Moment hierarchy for the spin-1/2 Heisenberg model on the bond-decorated lonsdaleite lattice, J = (1, 1)

Spins 1/2 sit on the infinite lonsdaleite lattice with an extra site on every bond. Its 3D cell has twelve sites (A1 to A4, B1 to B6, C1, C2), and B3(0,1,0) is B3 shifted by (0,1,0) cells. Each cell's 16 bonds form two symmetry classes:
class 1, J₁ = 1: A1–B1, A1–B2, A1–B3(0,1,0), A2–B1, A2–B2(1,0,0), A2–B3, A3–B4, A3–B5(−1,0,0), A3–B6, A4–B4, A4–B5, A4–B6(0,−1,0) (making sheets)
class 2, J₂ = 1: A1–C1, A2–C2, A3–C1, A4–C2(0,0,1) (making three-site paths)
H = Σ J Sᵢ·Sⱼ counts each bond once, with ħ = 1. Bound the ground-state energy per site, e.

Bounds and proved ranges are rounded outwards (lower ends down, upper ends up), and a tiny safety margin can shift even round values. Gaps and percentages come from the printed numbers.

Let c₁, c₂ be the means of ⟨S·S⟩ over each class. Then e = c₁ + (1/3)c₂. Squares give a first bound. Their four-spin terms cancel by S×S = iS, and an unbonded pair is given its extreme S·S.
Let S be A1's spin, and L₁ the sum over B1, B2, B3(0,1,0) and L₂ the spin of C1. For U = −3S − 0.5 L₁ − 0.5 L₂ + iS×(L₁ + L₂) and V = 1.5 + S·(L₁ + L₂),
  0 ≤ U†·U + V² = 9 + 10S·L₁ + 10S·L₂ + L₁² + 2L₁·L₂ + L₂².
On average S·L₁ = 3c₁, S·L₂ = c₂, L₁² ≤ 3.75, L₁·L₂ ≤ 0.75 and L₂² = 0.75, so 30c₁ + 10c₂ ≥ −15.
Multiplying by 1/30 gives e ≥ −0.5000.

Any state bounds e from above. These repeat a unit along the given cell vectors, perhaps with commuting or disjoint gates on top, so that interval arithmetic can evaluate them on the infinite lattice.
optimized unit | repeated by | e ≤
twelve unentangled spins | (1,0,0) (0,1,0) (0,0,1) | −0.3333
twelve spins with 16 commuting gates exp(−iθSᶻSᶻ), one a bond, in local axes | (1,0,0) (0,1,0) (0,0,1) | −0.4619
one 12-site cluster | (1,0,0) (0,1,0) (0,0,1) | −0.4351
one 16-site and one 8-site cluster joined by five 4-site gates | (1,2,0) (1,0,0) (0,0,1) | −0.4729

The matrix ⟨P†Q⟩ over any list of operators is positive semidefinite in every state. A ground state averaged over symmetries keeps its energy, so entries can be equated under translations and 24 point operations, and many vanish or coincide by spin symmetries and time reversal. Optimizing over the remaining entries, or moments, is a semidefinite program, whose dual certificate is verified in interval arithmetic. Lists are centred on A1, B1 and C1, with 1 included, and reach is the sum of an operator's sites' distances from the centre, in bonds. For example, with A1, B1, C1 as sites 0 to 2, the matrix's real part, summed over components, includes
P \ Q | S₀ | S₁ | S₂ | iS₀×S₁ | iS₀×S₂
S₀ | 3/4 | c₁ | c₂ | −c₁ | −c₂
S₁ | c₁ | 3/4 | ⟨S₁·S₂⟩ | c₁ | 0
S₂ | c₂ | ⟨S₁·S₂⟩ | 3/4 | 0 | c₂
iS₀×S₁ | −c₁ | c₁ | 0 | 3/8 − (1/2)c₁ | (1/2)⟨S₁·S₂⟩
iS₀×S₂ | −c₂ | 0 | c₂ | (1/2)⟨S₁·S₂⟩ | 3/8 − (1/2)c₂

rung | operators added (how many at each centre) | moments | e ≥ | relative gap to −0.4729 | uncertified c₁, c₂ | seconds
1 | Sᵢ to reach 1 (5+3+3) | 6 | −1.0001 | 111% | −0.75, −0.75 | <0.1
2 | Sᵢ to reach 6 (94+99+99) | 237 | −1.0001 | 111% | −0.75, −0.75 | 0.3
3 | Sᵢ·Sⱼ on bonds to reach 5 (20+14+14) | 272 | −0.6667 | 41% | −0.50, −0.50 | 0.3
4 | Sᵢ×Sⱼ on bonds to reach 7 (32+32+32) | 442 | −0.5153 | 9.0% | −0.39, −0.39 | 0.8
5 | rank-2 SᵢSⱼ on bonds to reach 5 (20+14+14) | 442 | −0.5153 | 9.0% | −0.39, −0.39 | 0.8
6 | products of spins two steps apart to reach 4 (66+57+57) | 888 | −0.4894 | 3.5% | −0.37, −0.37 | 1
7 | three-spin products to reach 3 (40+28+28) | 1393 | −0.4821 | 1.9% | −0.36, −0.36 | 3
8 | Sᵢ·Sⱼ on bonds to reach 9 (68+50+50); Sᵢ×Sⱼ on bonds to reach 11 (104+104+104); rank-2 SᵢSⱼ on bonds to reach 9 (68+50+50); products of spins two steps apart to reach 8 (246+219+219); three-spin products to reach 5 (40+52+52) | 4416 | −0.4815 | 1.8% | −0.36, −0.36 | 43
Rank 2 is the symmetric traceless part of the tensor product, and pairs two steps apart get all three products. Three-spin products live on connected triples, as Sᵢ(Sⱼ·Sₖ) and Sᵢ·(Sⱼ×Sₖ). The levels of a four-arm star require 3c₁ + c₂ ≥ −1.5, but rungs 1, 2, 3, 4 and 5 have −3.00, −3.00, −2.00, −1.56 and −1.56. Rung 6 has −1.48.

Starting from rung 7's −0.4821, each group of operators is either dropped or extended by one shell, and the extensions' gains were used to choose rung 8:
operators | e ≥ if dropped | next reach (how many) | moments | e ≥ if extended
Sᵢ | −0.4848 | 7 (158+131+131) | 1771 | −0.4821
Sᵢ·Sⱼ on bonds | −0.4822 | 7 (32+32+32) | 1500 | −0.4821
Sᵢ×Sⱼ on bonds | −0.4901 | 9 (68+50+50) | 1698 | −0.4820
rank-2 SᵢSⱼ on bonds | −0.4821 | 7 (32+32+32) | 1500 | −0.4821
products of spins two steps apart | −0.4836 | 6 (138+111+111) | 1933 | −0.4819
three-spin products | −0.4894 | 5 (40+52+52) | 1630 | −0.4820
Dropping Sᵢ×Sⱼ on bonds costs most, 0.008 or 87% of that rung's gap. Adding Sᵢ·Sⱼ on bonds gained 0.3334 at first, but only 0.0001 of that is lost by dropping them now.

Rung 8 raises the −0.5000 worked out above to −0.4815, with a separate certificate that isn't printed. So −0.4815 ≤ e ≤ −0.4729, which is 0.1396 to 0.1482 below the unentangled state's −0.3333. Quantum Monte Carlo on 1728 sites at temperature 1/40 gives an uncertified −0.4752 ± 0.0001, 73% of the way from the lower bound to the upper. Minimizing and maximizing a mean under rung 7 and e ≤ −0.4729 bounds it too.
symmetry-averaged mean | rung 8, uncertified | best trial state | proved range
c₁ | −0.361 | −0.355 | −0.385 to −0.328
c₂ | −0.361 | −0.354 | −0.435 to −0.264
S·S on A1–A2 (2 steps) | 0.158 | not run | 0.090 to 0.208
S·S on A1–A3 (2 steps) | 0.158 | not run | 0.031 to 0.225
S·S on A1–B3 (3 steps) | −0.161 | not run | −0.228 to −0.068
S·S on A1–B4 (3 steps) | −0.161 | not run | −0.240 to −0.031 (valid, but the solve stopped short)
S·S on A1–A4 (4 steps) | 0.124 | not run | not run

At other values of the spin S, rung 7 and a state with commuting gates, its repeating unit and angles chosen afresh for each row, give these bounds, beside the rung's uncertified means, all divided by S²:
S | e/S² ≥ | e/S² ≤ | relative gap | c₁ | c₂ | S·S on A1–A2
1 | −1.6237 | −1.5732 | 3.2% | −1.22 | −1.22 | 0.77
3/2 | −1.5234 | −1.4894 | 2.3% | −1.14 | −1.14 | 0.84
2 | −1.4744 | −1.4489 | 1.8% | −1.11 | −1.11 | 0.88
5/2 | −1.4455 | −1.4251 | 1.4% | −1.08 | −1.08 | 0.90
3 | −1.4263 | −1.4094 | 1.2% | −1.07 | −1.07 | 0.91